Dicke model of 5 + 4 + 50 qubits with a direct dipole coupling

Qubits with Pauli matrices X, Y, Z form groups of N = 5, 4 and 50, and Σₛ sums over group s. They couple to an untruncated mode through q = a + a† and yₛ = ΣₛXᵢ/√Nₛ. In units of a's quantum,
H = a†a + 0.125Σ₁Zᵢ + 0.25Σ₂Zᵢ + 0.5Σ₃Zᵢ + 0.25qy₁ + 0.3qy₂ + 0.3qy₃ − 0.1y₂y₃.
Enclose the ground energy E over all spin sectors, and ⟨q²⟩.

Bounds are rounded outwards (lower ones down, upper ones up), and product states' energies are rounded up. Gaps come from the printed numbers.

With |A|² = A†A, a†a = |a − a†|²/4 + q²/4 − 1/2, so the commuting coordinates x = (q, y₁, y₂, y₃) have the potential xᵀKx/4, with K = [1, 0.5, 0.6, 0.6; 0.5, 0, 0, 0; 0.6, 0, 0, −0.2; 0.6, 0, −0.2, 0]. The qubits' splittings are Δ = 0.25, 0.5, 1. If each group were an oscillator (Holstein–Primakoff), the squared frequencies would be the eigenvalues of diag(1, 0.25, 0.5, 1)(K + diag(0, 0.25, 0.5, 1)), so z⁴ − 2.3125z³ + 1.018125z² + 0.131375z − 0.021375 = 0 and z ≈ −0.175, 0.101, 0.733, 1.65. A negative root means that ⟨X⟩ = 0 is unstable at large N, so there is no estimate. A product state with ⟨X⟩ = 0.956, 0.936, 0.34, and each mode in its best Gaussian state, gives E ≤ −27.7985. Ritz's method on 2730 permutation-symmetric states about it gives E ≤ −27.8543, a gain of C ≈ 0.0558.

From below, subtract |A|²/4 for one operator A on each mode and each qubit, as if the ground state were a Gaussian in x.
For a: A = (a − a†) + 0.941q + 0.635y₁ + 0.668y₂ + 0.334y₃. Its commutator leaves (0.941 − 1)/2 = −0.0295.
For a qubit of group 1: A = −icY + 0.921(X − y₁/√5) + (0.071q + 0.42y₁ − 0.284y₂ − 0.029y₃)/√5. Its own X has the weight 0.921 + (0.42 − 0.921)/5 = 0.8208, so c = 0.25/0.8208 ≈ 0.30458 makes the commutator supply 0.125Z. In the sum over the group, Σ(X − y/√N)² = N − y² and its cross terms cancel, so the group costs 5(c² + 0.921²)/4 ≤ 1.1763.
For a qubit of group 2: A = −icY + 1.194(X − y₂/√4) + (0.121q − 0.455y₁ + 0.868y₂ − 0.074y₃)/√4. Its own X has the weight 1.194 + (0.868 − 1.194)/4 = 1.1125, so c = 0.5/1.1125 ≈ 0.44944, and the cost is 4(c² + 1.194²)/4 ≤ 1.6277.
For a qubit of group 3: A = −icY + 1.033(X − y₃/√50) + (0.304q − 0.24y₁ − 0.377y₂ + 0.972y₃)/√50. Its own X has the weight 1.033 + (0.972 − 1.033)/50 = 1.03178, so c = 1/1.03178 ≈ 0.96920, and the cost is 50(c² + 1.033²)/4 ≤ 25.0805.
Let W's rows be the linear forms in x that end each A. What is left of K is
K + diag(0, 0.921², 1.194², 1.033²) − WᵀW = [0.002421, 0.00066, 0.001156, 0.001231; 0.00066, 0.003991, −0.00044, −0.0003; 0.001156, −0.00044, 0.003203, −0.000672; 0.001231, −0.0003, −0.000672, 0.004432].
That is positive semidefinite, with the nonzero pivots 0.0024, 0.0038, 0.0025, 0.0029, so E ≥ −0.0295 − 1.1763 − 1.6277 − 25.0805 = −27.914.

With more digits, and with parts of W left out:
restriction | lower bound | gap/C | time
no x in the mode's A (adiabatic) | −28.300 | 8.0 | 20 ms
W diagonal | −28.898 | 19 | 20 ms
no q in the qubits' A | −27.954 | 1.8 | 20 ms
no y in the mode's A | −28.281 | 7.6 | 20 ms
no restriction | −27.9055 | 0.92 | 20 ms

Re-optimized squares give H + 0.05q² ≥ −27.3711 and H − 0.01q² ≥ −28.0546. Subtracting E ≤ −27.8543 and dividing shows 9.664 ≤ ⟨q²⟩ ≤ 20.03 in the ground state, where a's vacuum has 1.

With one thing changed, and C taken afresh in each row:
change | product state's ⟨X⟩ | its energy | oscillator estimate | E | gap/C
mode–qubit couplings × 0.25 | 0, 0, 0 | −26.625000 | −26.643706 | [−26.643563, −26.643535] | 0.0015
× 0.5 | 0, 0, 0 | −26.62500 | −26.68946 | [−26.68742, −26.68694] | 0.0077
× 0.75 | 0.762, 0.707, 0.15 | −26.746 | unstable | [−26.881, −26.849] | 0.31
× 1.5 | 0.996, 0.993, 0.738 | −34.703 | unstable | [−34.794, −34.745] | 1.2
× 2 | 0.999, 0.998, 0.907 | −49.877 | unstable | [−49.947, −49.897] | 2.5
each N × 4 | 0.956, 0.936, 0.34 | −111.194 | unstable | [−111.296, −111.248] | 0.89
each N × 20 | 0.956, 0.936, 0.34 | −555.970 | unstable | [−556.071, −556.024] | 0.87